The ground-state spin of Cr₁₀ as a 10-site fragment of the face-centred cubic lattice

All 10 sites are Cr³⁺ (s = 3/2). H = Σ J Sᵢ·Sⱼ over 15 bonds (model values, cm⁻¹):
J = 12 on 1–3, 1–4, 3–4, 4–5, 4–8, 5–6, 6–9, 8–10, 9–10
J = 4 on 2–5, 4–9, 5–8, 5–9, 7–8, 8–9
Without diagonalizing, which total spin from 0 to 15 has the least energy E(S)? M is the total Sᶻ.

Bounds are rounded outwards (lower ones down, upper ones up). Differences and the percentage come from the printed bounds.

Lieb–Mattis fails on the loop 1–3–4–1, with its 3 antiferromagnetic bonds. A best collinear state turns 3, 5, 8, 9 down and frustrates 1–4, 5–8, 5–9, 8–9, for an energy −297 + 2×54 = −189 and |M| = 3. Others tie with it at |M| = 0.

S(A) sums the spins on the sites A, and a ⊗ b → c gives the sizes of two spins and of their sum. In a coupled state Sᵢ acts as gᵢS(A) (projection theorem), with g = 1 at first. Joining A to B adds the energy K times the product S(A)·S(B), where K = Σ J gᵢgⱼ over the bonds between them:
  Align S(2,7) to 3: g = 1/2.
  Align S(4,10) to 3: g = 1/2.
  Align S(5,9) to 3: g = 1/2, inner bonds 4×2.25 = 9.
  S₁ with S₃, 3/2 ⊗ 3/2 → 1: product (2 − 3.75 − 3.75)/2 = −2.75, K = 12, energy −33; g scales by 1/2 and 1/2.
  S(1,3) with S₈, 1 ⊗ 3/2 → 5/2: product (8.75 − 2 − 3.75)/2 = 1.5, K = 0, energy 0; g scales by (2 + 1.5)/8.75 = 2/5 and 3/5.
  S(5,9) with S₆, 3 ⊗ 3/2 → 3/2: product (3.75 − 12 − 3.75)/2 = −6, K = 2×12×(1/2) = 12, energy −72; g scales by (12 − 6)/3.75 = 8/5 and −3/5.
  S(1,3,8) with S(5,6,9), 5/2 ⊗ 3/2 → 4: product (20 − 8.75 − 3.75)/2 = 3.75, K = 2×4×(3/5)×(4/5) = 3.84, energy 14.4; g scales by (8.75 + 3.75)/20 = 5/8 and 3/8.
  S(1,3,5,6,8,9) with S(4,10), 4 ⊗ 3 → 1: product (2 − 20 − 12)/2 = −15, K = 2×12×(1/8)×(1/2) + 2×12×(3/10)×(1/2) + 2×12×(3/8)×(1/2) + 4×(3/10)×(1/2) = 10.2, energy −153; g scales by (20 − 15)/2 = 5/2 and −3/2.
  S(1,3,4,5,6,8,9,10) with S(2,7), 1 ⊗ 3 → 2: product (6 − 2 − 12)/2 = −4, K = 4×(1/2)×(3/4) + 4×(1/2)×(15/16) = 3.375, energy −13.5.
So min E ≤ 9 − 33 − 72 + 14.4 − 153 − 13.5 = −248.1, with S = 2. A matrix-product state certifies E(2) ≤ −259.49. Any sector with a lower bound above that is out.

Split H − 28M into solvable pieces, whose minima add up to a lower bound. M′ is a piece's own M:
  3 S₂·S₅ − 8M′ is least at 3/2 ⊗ 3/2 → 2: 3×(−0.75) − 8×2 = −18.25; likewise S₇·S₈
  7 S₅·S₆ − 11M′ is least at 3/2 ⊗ 3/2 → 1: 7×(−2.75) − 11×1 = −30.25; likewise S₈·S₁₀
  8 S₆·S₉ − 8M′ is least at 3/2 ⊗ 3/2 → 0: 8×(−3.75) − 8×0 = −30; likewise S₉·S₁₀
  4 S₄·S(5,8) is least at 3/2 ⊗ 3 → 3/2: 4×(−6) = −24
  4 S₄·S(5,8,9) is least at 3/2 ⊗ 9/2 → 3: 4×(−8.25) = −33
  S₅·S(2,6) − 3M′ is least at 3/2 ⊗ 3 → 5/2: −3.5 − 3×(5/2) = −11; likewise S₈·S(7,10)
  6 S(1,3,4)² − 28M′ is least at spin 3/2: 6×3.75 − 28×(3/2) = −19.5
  2 S(4,5,8)² is least at spin 1/2: 2×0.75 = 1.5
  2 S(5,6,9)² − 6M′ is least at spin 1/2: 2×0.75 − 6×(1/2) = −1.5; likewise S(8,9,10)²
Bonds in several pieces get their full J: 3 + 1 = 4 on 2–5; 3×4 = 12 on 4–5; 7 + 4 + 1 = 12 on 5–6; 8 + 4 = 12 on 6–9 (and bonds equivalent by symmetry). The pieces' fields total 28 on 1, 3, 4; 8 + 3 = 11 on 2, 7; 11 + 8 + 6 + 3 = 28 on 5, 6, 8, 10; 2×8 + 2×6 = 28 on 9. The field missing on single spins costs at most 2×17×(3/2) = 51. Subtract the squares' s(s+1) terms, 135. The sum is −2×18.25 − 2×30.25 − 2×30 − 24 − 33 − 2×11 − 19.5 + 1.5 − 2×1.5 − 51 − 135 = −443, so at M = S, E(S) ≥ −443 + 28S. That reaches −259.49 at S ≈ 6.55, and excludes S ≥ 7.

A moment bound minimizes ⟨H⟩ requiring only ⟨O†O⟩ ≥ 0 for spin polynomials O of a given degree (at degree 3, scalars and vectors on connected sites), and that S² acts as S(S+1) in the moments used. Optimality adds two facts about a sector's lowest state: ⟨[H, Sᵢ·Sⱼ×Sₖ]⟩ = 0, and ⟨[O, [H, O]]⟩ ≥ 0 for O = Σ c Sᵢ·Sⱼ. Certified bounds on E(S) (costs are for S = 2), with a dash where one wasn't run:
S | multiplets | degree 1 (22 moments, <0.1 s) ≥ | degree 2 (416, 0.2 s) ≥ | + optimality (416, 0.5 s) ≥ | + degree 3 (1661, 3 s) ≥ | trial ≤
0 | 4269 | −328.16 | −256.58 | – | – | –
1 | 11,925 | −335.92 | −259.36 | −259.00 | −257.55 | −256.25
2 | 17,225 | −335.96 | −261.17 | −260.83 | −259.65 | −259.49
3 | 19,425 | −329.38 | −255.26 | −254.74 | −253.06 | −252.58
4 | 18,657 | −320.42 | −246.00 | – | – | –
5 | 15,753 | −308.89 | −233.25 | – | – | –
6 | 11,845 | −294.56 | −216.11 | – | – | –
The spins not listed are already excluded.

Degree 1 removes none; degree 2 removes S = 0, 1 and 3 to 6. E(2) is enclosed to 0.16 cm⁻¹ (0.062% of 259.49). So the ground state has S = 2, and not the collinear 0 or 3. The lowest level of another spin lies between −257.55 + 259.49 = 1.94 and −256.25 + 259.65 = 3.4 cm⁻¹ higher.

Uncertified mean ⟨Sᶻᵢ⟩ at M = S = 2 in the last relaxation (trial state in brackets): −0.29 (−0.29) on {1,3}, 1.28 (1.28) on {2,7}, 0.81 (0.82) on {4}, −0.82 (−0.83) on {5,8}, 0.80 (0.80) on {6,10}, −0.74 (−0.74) on {9}. Over all sites they add up to M, apart from rounding.